Li₃H⁹⁺ as a regular tetrahedron: a lower bound from the local energy, built term by term

An electron moves around these fixed nuclei, with positions (x, y, z) in bohr:
  1: charge 1 at (0.329, 0, 0.233)
  2: charge 3 at (0.079, 0.25, −0.121)
  3: charge 3 at (0.079, −0.25, −0.121)
  4: charge 3 at (−0.171, 0, 0.233)
E is the ground-state energy. In atomic units, without the constant repulsion between the nuclei, H = −∇²/2 + V, where V is the sum over the nuclei of −(charge)/(distance from the nucleus). Write Δ for ∇².
A variational calculation with many Gaussians gives E ≈ −20.573 (computed). The task is to prove a lower bound without a basis set.

Terms that are alike share a coefficient, and are written as sums:
  Σ is over all the nuclei
  Σ_A is over nucleus 1
  Σ_B is over nuclei 2, 3 and 4
  Σ_K is over the pairs (1, 2), (1, 3) and (1, 4), 0.50 apart
  Σ_L is over the pairs (2, 3), (2, 4) and (3, 4), 0.50 apart
  Σ_T is over the triples (1, 2, 3), (1, 2, 4) and (1, 3, 4)
  Σ_U is over the triple (2, 3, 4)
Inside a sum, a, b and d are the electron's distances from the first, second and third nucleus. So |∇a| = 1 and Δa = 2/a, and c = ∇a·∇b is the cosine of the angle between the directions to the two nuclei. Also r² = x² + y² + z².

The local energy of φ = exp(−S) is
  W = Hφ/φ = V + ΔS/2 − |∇S|²/2.
For any state ψ, integration by parts gives ⟨ψ|H − W|ψ⟩ = ∫|∇ψ − ψ∇φ/φ|²/2 ≥ 0, so E ≥ inf W (Barta's inequality). Here S must be finite inside the region. It may have cusps, but no kink across a surface, which would add a delta function to W. W is concave in the coefficients of S, so optimizing them is a convex problem with one constraint for each configuration, and only a few constraints are active. Adding a multiple of f to S changes W at the rate Δf/2 − ∇S·∇f. It can raise the best bound by at most its coefficient times the sum of these rates, weighted by the active constraints' Lagrange multipliers. Limits are for ε → 0⁺. Where W diverges, the constraint is that its leading coefficient is not negative, and the rates are those of that coefficient. The rates use the printed coefficients. Multipliers and optimized values are only computed. The multipliers add up to 1, apart from those where W diverges, and negligible ones are left out. “Proved” means that W ≥ the bound was verified for all configurations by interval arithmetic on boxes, with 1/r as a coordinate far away, and with each pole bounded through its coefficient. Proved bounds are rounded down, and the gaps and their percentages come from the bounds and E as printed.

Start with S = α Σ_A(a) + β Σ_B(a), a product of orbitals on all the nuclei. W's poles at the nuclei must not be negative, so α ≥ 1 and β ≥ 3. But far away all the ∇a are parallel, so |∇S|² tends to at least 100, and the best bound is only −50. S needs each cusp only near its own nucleus.

Each new term comes from a scan of simple ones, with additive constants sized from the variational calculation. Every candidate in turn is added, with all the coefficients roughly optimized, and one is picked by how close its bound comes to the computed E, with a penalty for a long formula. The other candidates shown are sampled afterwards, favouring those that gain, but leaving out any that beat it or nearly tie. Pairs of the candidates shown are tried too, though some may be skipped. A pair is kept only if it looks clearly better than those tried that include the term picked and have no tiny coefficient. The search also tries dropping a term that it added earlier, or changing any additive constant in it. These tries are reported only when they are adopted.

Round 1. About 140 candidates are tried for a term γf, including these:
  f = Σ_K(ln(0.3 + (a − b)²)), Δf = Σ_K(4(a − b)/(a(0.3 + (a − b)²)) − 4(a − b)/(b(0.3 + (a − b)²)) + 4(1 − c)/(0.3 + (a − b)²) + 8(a − b)²(c − 1)/(0.3 + (a − b)²)²).
  f = Σ_A(1/(0.03 + a²)), Δf = Σ_A(8a²/(0.03 + a²)³ − 6/(0.03 + a²)²).
  f = Σ_K((a − b)³), Δf = Σ_K(−6a²/b + 30a + 6b²/a − 30b − 12ac + 12bc).
  f = ln(10 Σ_A(exp(−3a)) + Σ_B(exp(−3a))).
  f = Σ_A(1/(0.1 + a²)), Δf = Σ_A(8a²/(0.1 + a²)³ − 6/(0.1 + a²)²).
  f = Σ_K((a − b)⁴), Δf = Σ_K(8(a − b)³/a − 8(a − b)³/b + 24(1 − c)(a − b)²).
  f = ln(0.2 Σ_A(exp(−3a)) + Σ_B(exp(−3a))).
With all the coefficients optimized again:
  f | best γ | bound
  Σ_K(ln(0.3 + (a − b)²)) | −0.56 | −28.3
  Σ_A(1/(0.03 + a²)) | no gain (meaning under about 1% of what is left to gain)
  Σ_K((a − b)³) | no gain
  ln(10 Σ_A(exp(−3a)) + Σ_B(exp(−3a))) | −4.7 | −26.2
  Σ_A(1/(0.1 + a²)) | no gain
  Σ_K((a − b)⁴) | −2.1 | −32.1
  ln(0.2 Σ_A(exp(−3a)) + Σ_B(exp(−3a))) | −1.3 | −21.1
Keep ln(0.2 Σ_A(exp(−3a)) + Σ_B(exp(−3a))), so that S = α Σ_A(a) + β Σ_B(a) + γ ln(0.2 Σ_A(exp(−3a)) + Σ_B(exp(−3a))).
With γ = −1.32, β = 0.47 and α = 0.17, E ≥ −21.15 is proved, which leaves a gap of 0.58 to the computed E.
At the optimum, the active constraints are:
  (1) (−0.2, 0, −0.14), 0.37 from nucleus 4: multiplier 0.43
  (2) (0.091, 0.357, −0.188), 0.13 from nucleus 2: multiplier 0.3
  (3) (0.3, 0, 0.01), 0.22 from nucleus 1: multiplier 0.14
  (4) (0.17, 0, 0.12), 0.20 from nucleus 1: multiplier 0.13

Round 2. About 120 candidates are tried for a term δf, including these:
  f = ln(10 Σ_A(exp(−4a)) + Σ_B(exp(−4a))).
  f = Σ_B(√(0.3 + a²)), Δf = Σ_B(3/√(0.3 + a²) − a²/((0.3 + a²)√(0.3 + a²))).
  f = Σ_K(ln(0.3 + (a − b)²)).
  f = ln(0.03 Σ_A(exp(−4a)) + Σ_B(exp(−4a))).
  f = √(0.3 + r²), Δf = 3/√(0.3 + r²) − r²/((0.3 + r²)√(0.3 + r²)).
  f = Σ_K(b/(1 + a)), Δf = Σ_K(2/(b(1 + a)) − 2b/(a(1 + a)²) − 2c/(1 + a)² + 2b/(1 + a)³).
  f = ln(Σ(1/(2 + a))), for which, with m for the sum, ∇m = Σ((−1/(2 + a)²)∇a), Δm = Σ(2/(2 + a)³ − 2/(a(2 + a)²)) and Δf = Δm/m − |∇m|²/m².
With all the coefficients optimized again:
  f | rates at (1), (2), (3), (4) | weighted sum | best δ | bound
  ln(10 Σ_A(exp(−4a)) + Σ_B(exp(−4a))) | 6.3, 4.1, −16, −24 | −1.4 | −0.051 | −21.10
  Σ_B(√(0.3 + a²)) | 2.1, −2.7, 1.4, 3.8 | 0.78 | 0.35 | −20.87
  Σ_K(ln(0.3 + (a − b)²)) | −7.2, −4.9, 1.2, 5.9 | −3.6 | −0.0045 | −21.13
  ln(0.03 Σ_A(exp(−4a)) + Σ_B(exp(−4a))) | 3.4, −4.9, 2.7, −0.45 | 0.31 | 0.30 | −21.10
  √(0.3 + r²) | 0.88, −1.2, 0.60, 1.6 | 0.31 | 1.4 | −20.81
  Σ_K(b/(1 + a)) | 1.1, −1.4, −2.9, −0.39 | −0.40 | −0.079 | −21.13
  ln(Σ(1/(2 + a))) | 0.194, 0.547, −0.490, −1.14 | 0.031 | 2.2 | −21.10
Keep √(0.3 + r²), so that S = α Σ_A(a) + β Σ_B(a) + γ ln(0.2 Σ_A(exp(−3a)) + Σ_B(exp(−3a))) + δ√(0.3 + r²).
With δ = 1.4, γ = −1.5, β = 0.004 and α = 0.145, E ≥ −20.81 is proved, which leaves a gap of 0.24.
At the optimum, the active constraints are:
  (1) (0.19, 0.33, 0.37), 0.38 from nucleus 1: multiplier 0.37
  (2) (0.01, 0, 0.01), 0.29 from nuclei 2, 3 and 4: multiplier 0.35
  (3) (0.09, 0.35, −0.18), 0.12 from nucleus 2: multiplier 0.28

Round 3. About 110 candidates are tried for a term ηf, including these:
  f = Σ_L((a − b)⁴), Δf = Σ_L(8(a − b)³/a − 8(a − b)³/b + 24(1 − c)(a − b)²).
  f = Σ_L(1/(a² + b²)), Δf = Σ_L(−12/(a² + b²)² + 8a²/(a² + b²)³ + 8b²/(a² + b²)³ + 16abc/(a² + b²)³).
  f = Σ_L(ln(a + b)), Δf = Σ_L(2/(a(a + b)) + 2/(b(a + b)) − 2(1 + c)/(a + b)²).
  f = ln(Σ(exp(−4a))), for which, with m for the sum, ∇m = Σ((−4 exp(−4a))∇a), Δm = Σ((16 − 8/a) exp(−4a)) and Δf = Δm/m − |∇m|²/m².
  f = √(0.03 + r²), Δf = 3/√(0.03 + r²) − r²/((0.03 + r²)√(0.03 + r²)).
  f = ln(Σ(a)), for which, with m for the sum, ∇m = Σ((1)∇a), Δm = Σ(2/a) and Δf = Δm/m − |∇m|²/m².
With all the coefficients optimized again:
  f | rates at (1), (2), (3) | weighted sum | best η | bound
  Σ_L((a − b)⁴) | 0.20, 0.00040, −5.3 | −1.4 | −0.10 | −20.703
  Σ_L(1/(a² + b²)) | 66, −420, 110 | −92 | −0.00079 | −20.767
  Σ_L(ln(a + b)) | −16.7, 31.3, −13.1 | 1.1 | 0.024 | −20.789
  ln(Σ(exp(−4a))) | 9.24, −5.29, −5.01 | 0.16 | no gain
  √(0.03 + r²) | −2.8, 8.6, −2.4 | 1.3 | 0.063 | −20.748
  ln(Σ(a)) | −5.06, 10.1, −4.66 | 0.36 | 0.014 | −20.803
Keep Σ_L((a − b)⁴), so that S = α Σ_A(a) + β Σ_B(a) + γ ln(0.2 Σ_A(exp(−3a)) + Σ_B(exp(−3a))) + δ√(0.3 + r²) + η Σ_L((a − b)⁴).
With η = −0.1, δ = 1.5, γ = −1.45, β = 0.017 and α = 0.14, E ≥ −20.708 is proved, which leaves a gap of 0.14.
At the optimum, the active constraints are:
  (1) (0.18, 0.3, 0.34), 0.35 from nucleus 1: multiplier 0.52
  (2) (−0.005, 0.252, −0.182), 0.10 from nucleus 2: multiplier 0.28
  (3) (0.03, 0, 0.02), 0.29 from nuclei 2, 3 and 4: multiplier 0.2

Round 4. About 110 candidates are tried for a term ζf, including these:
  f = √(0.03 + r²).
  f = ln(10 Σ_A(exp(−6a)) + Σ_B(exp(−6a))).
  f = ln(30 Σ_A(exp(−6a)) + Σ_B(exp(−6a))).
  f = ln(Σ(exp(−2.5a))), for which, with m for the sum, ∇m = Σ((−2.5 exp(−2.5a))∇a), Δm = Σ((6.25 − 5/a) exp(−2.5a)) and Δf = Δm/m − |∇m|²/m².
  f = Σ_T(ln(a² + b² + d²)).
  f = Σ_K((a − b)⁴).
One more from the sample is left out, because its weighted sum of rates is unreliable.
With all the coefficients optimized again:
  f | rates at (1), (2), (3) | weighted sum | best ζ | bound
  √(0.03 + r²) | −2.4, 0.26, 8.3 | 0.48 | 0.022 | −20.695
  ln(10 Σ_A(exp(−6a)) + Σ_B(exp(−6a))) | 2.4, −13, −8.2 | −4.0 | −0.0093 | −20.680
  ln(30 Σ_A(exp(−6a)) + Σ_B(exp(−6a))) | 0.36, −2.1, −13 | −3.0 | −0.012 | −20.672
  ln(Σ(exp(−2.5a))) | 4.4, −4.9, −5.2 | −0.12 | −0.080 | −20.697
  Σ_T(ln(a² + b² + d²)) | −23.1, −15.5, 79.8 | −0.39 | no gain
  Σ_K((a − b)⁴) | −0.086, −3.5, 0.23 | −0.98 | −0.041 | −20.668
Keep Σ_K((a − b)⁴), so that S = α Σ_A(a) + β Σ_B(a) + γ ln(0.2 Σ_A(exp(−3a)) + Σ_B(exp(−3a))) + δ√(0.3 + r²) + η Σ_L((a − b)⁴) + ζ Σ_K((a − b)⁴).
With ζ = −0.04, η = −0.09, δ = 1.5, γ = −1.437, β = 0.026 and α = 0.15, E ≥ −20.672 is proved, which leaves a gap of 0.099.
At the optimum, the active constraints are:
  (1) (0.17, 0.31, 0.34), 0.36 from nucleus 1: multiplier 0.45
  (2) (0.119, 0.183, −0.225), 0.13 from nucleus 2: multiplier 0.4
  (3) (0.01, 0, −0.04), 0.27 from nuclei 2 and 3: multiplier 0.15

Round 5. About 90 candidates are tried for a term κf, including these:
  f = Σ_A(ln(0.03 + a²)), Δf = Σ_A(6/(0.03 + a²) − 4a²/(0.03 + a²)²).
  f = Σ_B(ln(0.3 + a²)), Δf = Σ_B(6/(0.3 + a²) − 4a²/(0.3 + a²)²).
  f = Σ_A(1/(0.1 + a²)).
  f = Σ_B(ln(0.03 + a²)), Δf = Σ_B(6/(0.03 + a²) − 4a²/(0.03 + a²)²).
  f = Σ_U(abd/(a + b + d)³).
  f = Σ_L(ln(a + b)).
With all the coefficients optimized again:
  f | rates at (1), (2), (3) | weighted sum | best κ | bound
  Σ_A(ln(0.03 + a²)) | −3.9, −5.3, 4.1 | −3.3 | −0.016 | −20.627
  Σ_B(ln(0.3 + a²)) | −11.6, 4.93, 19.8 | −0.28 | −0.0097 | −20.667
  Σ_A(1/(0.1 + a²)) | 24, 19, 0.022 | 18 | 0.0025 | −20.631
  Σ_B(ln(0.03 + a²)) | −29, 23, 40 | 2.2 | 0.0019 | −20.665
  Σ_U(abd/(a + b + d)³) | −0.053, 0.17, −0.63 | −0.050 | −0.056 | −20.666
  Σ_L(ln(a + b)) | −15.8, 5.18, 31.3 | −0.34 | −0.0059 | −20.667
Keep Σ_A(ln(0.03 + a²)), so that S = α Σ_A(a) + β Σ_B(a) + γ ln(0.2 Σ_A(exp(−3a)) + Σ_B(exp(−3a))) + δ√(0.3 + r²) + η Σ_L((a − b)⁴) + ζ Σ_K((a − b)⁴) + κ Σ_A(ln(0.03 + a²)).
With κ = −0.016, ζ = −0.05, η = −0.094, δ = 1.55, γ = −1.445, β = 0.008 and α = 0.2172, E ≥ −20.629 is proved, which leaves a gap of 0.056.
At the optimum, the active constraints are:
  (1) (0.108, 0.205, −0.261), 0.15 from nucleus 2: multiplier 0.46
  (2) (0.17, 0.43, 0.42), 0.50 from nucleus 1: multiplier 0.25
  (3) (0.02, 0.1, −0.06), 0.17 from nucleus 2: multiplier 0.15
  (4) (0.17, 0, 0.12), 0.20 from nucleus 1: multiplier 0.14

Round 6. About 80 candidates are tried for a term νf, including these:
  f = ln(Σ(1/(0.2 + a)⁴)), for which, with m for the sum, ∇m = Σ((−4/(0.2 + a)⁵)∇a), Δm = Σ(20/(0.2 + a)⁶ − 8/(a(0.2 + a)⁵)) and Δf = Δm/m − |∇m|²/m².
  f = Σ_K((a − b)³).
  f = ln(0.1 + r²), Δf = 6/(0.1 + r²) − 4r²/(0.1 + r²)².
  f = Σ_B(ln(0.1 + a)), Δf = Σ_B(2/(a(0.1 + a)) − 1/(0.1 + a)²).
  f = ln(Σ(exp(−6a))), for which, with m for the sum, ∇m = Σ((−6 exp(−6a))∇a), Δm = Σ((36 − 12/a) exp(−6a)) and Δf = Δm/m − |∇m|²/m².
  f = ln(Σ(1/(0.2 + a)²)), for which, with m for the sum, ∇m = Σ((−2/(0.2 + a)³)∇a), Δm = Σ(6/(0.2 + a)⁴ − 4/(a(0.2 + a)³)) and Δf = Δm/m − |∇m|²/m².
  f = Σ_K(ab/(0.1 + a + b)), Δf = Σ_K(2a/(b(0.1 + a + b)) + 2b/(a(0.1 + a + b)) + 2c/(0.1 + a + b) − 2a(2 + c)/(0.1 + a + b)² − 2b(2 + c)/(0.1 + a + b)² + 4ab(1 + c)/(0.1 + a + b)³).
With all the coefficients optimized again:
  f | rates at (1), (2), (3), (4) | weighted sum | best ν | bound
  ln(Σ(1/(0.2 + a)⁴)) | −6.51, 20.4, −5.98, −5.03 | 0.50 | no gain
  Σ_K((a − b)³) | −1.4, 0.19, 1.7, −3.2 | −0.79 | −0.015 | −20.618
  ln(0.1 + r²) | −3.87, −10.3, 23.9, 9.95 | 0.62 | 0.0022 | −20.626
  Σ_B(ln(0.1 + a)) | −2.6, −15, 22, 2.0 | −1.4 | −0.0067 | −20.619
  ln(Σ(exp(−6a))) | −7.8, 20, −9.3, −8.0 | −1.1 | −0.0049 | −20.625
  ln(Σ(1/(0.2 + a)²)) | 0.53, 9.3, −5.1, −4.9 | 1.1 | 0.0040 | −20.624
  Σ_K(ab/(0.1 + a + b)) | −0.677, −4.04, 3.38, 5.49 | −0.046 | no gain
Keep Σ_K((a − b)³), so that S = α Σ_A(a) + β Σ_B(a) + γ ln(0.2 Σ_A(exp(−3a)) + Σ_B(exp(−3a))) + δ√(0.3 + r²) + η Σ_L((a − b)⁴) + ζ Σ_K((a − b)⁴) + κ Σ_A(ln(0.03 + a²)) + ν Σ_K((a − b)³).
With ν = −0.015, κ = −0.018, ζ = −0.03, η = −0.1, δ = 1.53, γ = −1.437, β = 0.0207 and α = 0.221, E ≥ −20.62 is proved, which leaves a gap of 0.047.

In all, S = 0.221 Σ_A(a) + 0.0207 Σ_B(a) − 1.437 ln(0.2 Σ_A(exp(−3a)) + Σ_B(exp(−3a))) + 1.53√(0.3 + r²) − 0.1 Σ_L((a − b)⁴) − 0.03 Σ_K((a − b)⁴) − 0.018 Σ_A(ln(0.03 + a²)) − 0.015 Σ_K((a − b)³)
gives E ≥ −20.62. The gap is 0.23% of the binding energy, −E.